A two-dimensional donor in a 135° sector with a harmonic potential: Temple and Lehmann bounds

In effective atomic units, H = −½∇² − 1/r + 0.005r² acts in the 2D continuum region r < 5, 0 < φ < 3π/4, with ψ = 0 at r = 5 and ψ = 0 on the flat part of the boundary. The wave function is regular at r = 0. Enclose E, the second level with the angular factor sin(4φ/3). Levels are counted within that sector.

Bounds, including intermediate ones, are rounded outwards (lower ones down, upper ones up). Gaps and percentages come from the printed numbers.

If E < ρ ≤ E₃, the third level, then (H − E)(H − ρ) ≥ 0. That gives Temple's E ≥ ⟨H⟩ − variance/(ρ − ⟨H⟩) whenever ⟨H⟩ < ρ. The term 0.005r² is at least 0. Removing the wall at r = 5 lowers every level, to the Coulomb level n = 4/3 + 5/2 = 23/6, so E₃ ≥ −1²/(2·(23/6)²) ≥ −0.03403. A share 0.26 of the kinetic energy holds −1/r above its level n = 11/6, −(18/121)/0.26. The other 0.74 sees the empty cavity, whose third level exceeds 2.273, so E₃ ≥ 0.74·2.273 − (18/121)/0.26 ≥ 1.109. The tangent 1/r ≤ (175/288)/r² + 72/175 turns the empty cavity's Bessel order 4/3 into 3/4. That function's third positive zero exceeds 9.801, so E₃ ≥ 9.801²/50 − 72/175 ≥ 1.509. Rounding down, take ρ = 1.5.

The angular factor is an eigenfunction of the angular Laplacian with eigenvalue −16/9. Put r = 5x and write the radial function as r^(4/3) f(x). On 0 < x < 1,
  Hf = [−12x f″ − 44f′ − (120 − 75x³)f]/(600x).
The measure is x^(11/3) dx, and f needs f(1) = 0. The first three basis functions are
  f₁ = 1 − x,  Hf₁ = −(19/150)/x + 1/5 + (1/8)x² − (1/8)x³
  f₂ = x − x²,  Hf₂ = −(11/150)/x − 1/75 + (1/5)x + (1/8)x³ − (1/8)x⁴
  f₃ = x² − x³,  Hf₃ = −14/75 + (7/50)x + (1/5)x² + (1/8)x⁴ − (1/8)x⁵
i, j | ⟨fᵢ, fⱼ⟩ | ⟨fᵢ, Hfⱼ⟩ | ⟨Hfᵢ, Hfⱼ⟩
1, 1 | 27/2380 | 32421/44730400 | ≈9.44908740e-4
1, 2 | 27/3910 | 184377/206369800 | ≈0.00119621045
2, 2 | 27/5980 | ≈0.00106675102 | ≈0.00156898353
1, 3 | 27/5980 | 3961641/4717024000 | ≈0.00130427689
2, 3 | 27/8671 | ≈0.00101580761 | ≈0.00177842415
3, 3 | 27/12064 | ≈0.00100071703 | ≈0.00209937406

The 2×2 secular equation ε² − 0.858186ε − 0.00707564 ≈ 0 has roots −0.0081671 and 0.86636 (rounded up), so E ≤ 0.86636. Lehmann's vector, which maximizes the Temple bound, is near
  f = f₁ + f₂ = 1 − x²,
  Hf = −(1/5)/x + 14/75 + (1/5)x + (1/8)x² − (1/8)x⁴,
with ⟨H⟩ ≈ 0.1206 and variance 0.1508. Subtracting 0.1508/1.379 ≈ 0.1094 gives E ≥ 0.011.
The 3×3 secular equation ε³ − 2.95341ε² + 1.48784ε + 0.0217093 ≈ 0 has roots −0.014189, 0.66422 and 2.3034 (rounded up), so E ≤ 0.66422. Lehmann's vector is near
  f = 16f₁ − 44f₂ + 25f₃ = 16 − 60x + 69x² − 25x³,
  Hf = (6/5)/x − 22/25 − (53/10)x + 7x² − (15/2)x³ + (69/8)x⁴ − (25/8)x⁵,
with ⟨H⟩ ≈ 0.66748 and variance 0.01457. Subtracting 0.01457/0.8325 ≈ 0.01750 gives E ≥ 0.6499.

More polynomials close the gap, which is given relative to Δ = E₃ − E ≈ 1.09:
functions | Ritz upper | Temple with Ritz's vector | Lehmann lower | gap/Δ | seconds
2 | 0.87 | −0.40 | 0.01 | 0.79 | 0.002
3 | 0.665 | 0.640 | 0.650 | 0.014 | 0.003
4 | 0.665 | 0.636 | 0.652 | 0.012 | 0.005
5 | 0.66180 | 0.66108 | 0.66160 | 1.8e-4 | 0.007
7 | 0.6617748 | 0.6617690 | 0.6617727 | 1.9e-6 | 0.01
9 | 0.6617746121 | 0.6617745991 | 0.6617746075 | 4.2e-9 | 0.02

The lower bound that each floor gives, with three functions (the last is min Hψ/ψ for a polynomial with two nodes):
floor | ρ | Lehmann
free atom | −0.03403 | no bound
shared kinetic energy | 1.109 | 0.6376
inverse-square tangent | 1.509 | 0.6511
local energy | 1.75 | 0.6545
At ρ = 1.5, raising the lower bound from 0.650 to 0.6617746075 closes 78% of the 3-function gap.

Local-energy bounds on the same level with ∂ψ/∂r = −σψ at r = 5:
σ | lower | upper
0 | 0.2625 | 0.2626
0.2 | 0.3119 | 0.3120
2 | 0.5254 | 0.5255
∞ (ψ = 0) | 0.6617 | 0.6618